How a Zeeman field on Br polarizes the rest of HSiBr

HSiBr lies in the yz plane, with z pointing from Si to Br and H on the +y side. It has Si–H = 1.54 Å, Si–Br = 2.27 Å and ∠HSiBr = 95°. Ĥ is the Coulomb Hamiltonian of 12 electrons (38 more are frozen) in 9 orbitals: 15a′² 16a′² 17a′² 6a″² 18a′² 19a′² of Hartree–Fock (RHF) in cc-pVDZ, and the 3 virtual combinations closest to the STO-3G space. Its rounded integrals define a finite-basis problem, not the continuum one. Energies are in Eh, with totals counted from E(RHF) = −2861.893 Eh. The Fock levels are 15a′ −1.011 (91% on Br), 16a′ −0.664 (57% on Si), 17a′ −0.486 (52% on Br), 6a″ −0.430, 18a′ −0.430, 19a′ −0.346 (60% on Si), 7a″ 0.102 (94% on Si), 20a′ 0.251 (74% on Si) and 21a′ 0.419 (59% on Si). Percentages are uncertified weights of orbitals on atoms and, below, of vectors in excitations i → a of the RHF determinant (only the largest are listed).

ψ is the lowest of 1316 ¹A′ states (in Cs), with energy E₀. Let O_b be the valence spin S_z on atom b, in Löwdin-orthogonalized projections of the valence STO-3G functions. Adding −εO_a to Ĥ, where a is Br, changes ⟨O_b⟩ by εR_b to first order. Bound R_b, first when b is Si. Bounds are rounded outwards. Widths are taken from the printed bounds; other table entries, intermediate steps and diagnostics use unrounded values.

As an exception, the self-response's ratio to the uncoupled one comes from the printed numbers. Its range is rounded outwards.

R_b = 2⟨f|K⁻¹|g⟩, where K = Ĥ − E₀, and f and g are O_aψ and O_bψ, both triplets. An untimed diagonalization, then verified, supplies ψ and the gap in K ⪰ Δ for each symmetry in which f has a part:
symmetry | states | lowest state | Δ | f consists of | ‖f‖ | ‖g‖ | ⟨f, g⟩
³A′ | 1680 | 90% 6a″ → 7a″ | 0.256 | 30% 17a′ → 20a′ and 21% 6a″ → 7a″ | 0.3872 | 0.5403 | −0.1495

For any x and y, with residuals r = f − Kx and s = g − Ky, J = ⟨f, y⟩ + ⟨x, s⟩ is off by ⟨r|K⁻¹|s⟩. As ‖2K⁻¹ − 1/Δ‖ ≤ 1/Δ, R_b lies in 2J + (⟨r, s⟩ ± ‖r‖‖s‖)/Δ (Barnsley–Robinson). With x = y = 0 this is (−0.1495 ± 0.3872×0.5403)/0.256 ≈ [−1.41, 0.24]. Taking x = f/ω, with f's mean excitation energy ω = 0.406, and y likewise, gives −0.7365 + (−0.03142 ± 0.1781×0.2015)/0.256 ≈ [−1.00, −0.71]. Later rows make J stationary in larger spaces: the span of O_cψ over all atoms c, or excitations of the determinant. Widths are relative to the uncertified R_b = −0.850.
x and y | dimension | ms | 2J | centre shift | ± | R_b | relative width | R_a
x = y = 0 | 0 | 7 | 0 | −0.584 | 0.817 | [−1.41, 0.24] | 194% | [0.00, 1.18]
x ∝ f, y ∝ g | 1 | 13 | −0.737 | −0.123 | 0.14 | [−1.00, −0.71] | 34% | [0.73, 0.99]
span of all O_cψ | 2 | 12 | −0.736 | −0.13 | 0.143 | [−1.01, −0.72] | 34% | [0.73, 0.99]
singles | 11 | 25 | −0.718 | −0.284 | 0.35 | [−1.36, −0.65] | 84% | [0.71, 1.28]
up to doubles | 107 | 25 | −0.772 | −0.198 | 0.256 | [−1.23, −0.71] | 61% | [0.77, 1.16]
up to triples | 502 | 31 | −0.8468 | −0.0121 | 0.015 | [−0.874, −0.843] | 3.6% | [0.844, 0.869]
up to quadruples | 1147 | 75 | −0.84884 | −0.00361 | 0.00432 | [−0.8568, −0.8481] | 1.0% | [0.8467, 0.8535]
up to quintuples | 1590 | 130 | −0.8496546 | −0.0000032 | 0.0000058 | [−0.849664, −0.849651] | 0.0015% | [0.847542, 0.847549]

The 2 vectors made from the correlated ψ give an interval 1.8 times narrower than the 107 excitations of the determinant.

For all atoms, beside the uncertified sum over uncoupled RHF orbitals:
b | bonds from Br | ⟨f, g⟩ | uncoupled | x ∝ f, y ∝ g | span of all O_cψ | up to quintuples | first of all the trial spaces to fix the sign
Br | 0 | 0.1499 | 0.353 | [0.73, 0.99] | [0.73, 0.99] | [0.847542, 0.847549] | x ∝ f, y ∝ g
Si | 1 | −0.1495 | −0.346 | [−1.00, −0.71] | [−1.01, −0.72] | [−0.849664, −0.849651] | x ∝ f, y ∝ g
H | 2 | −0.0004 | −0.007 | [−0.06, 0.07] | [−0.06, 0.07] | [0.002107, 0.002118] | up to quintuples

The signs provably alternate with the number of bonds. The uncoupled estimate has the wrong sign at H. By the best bounds on R_a, the self-response is 2.40 to 2.41 times the uncoupled one.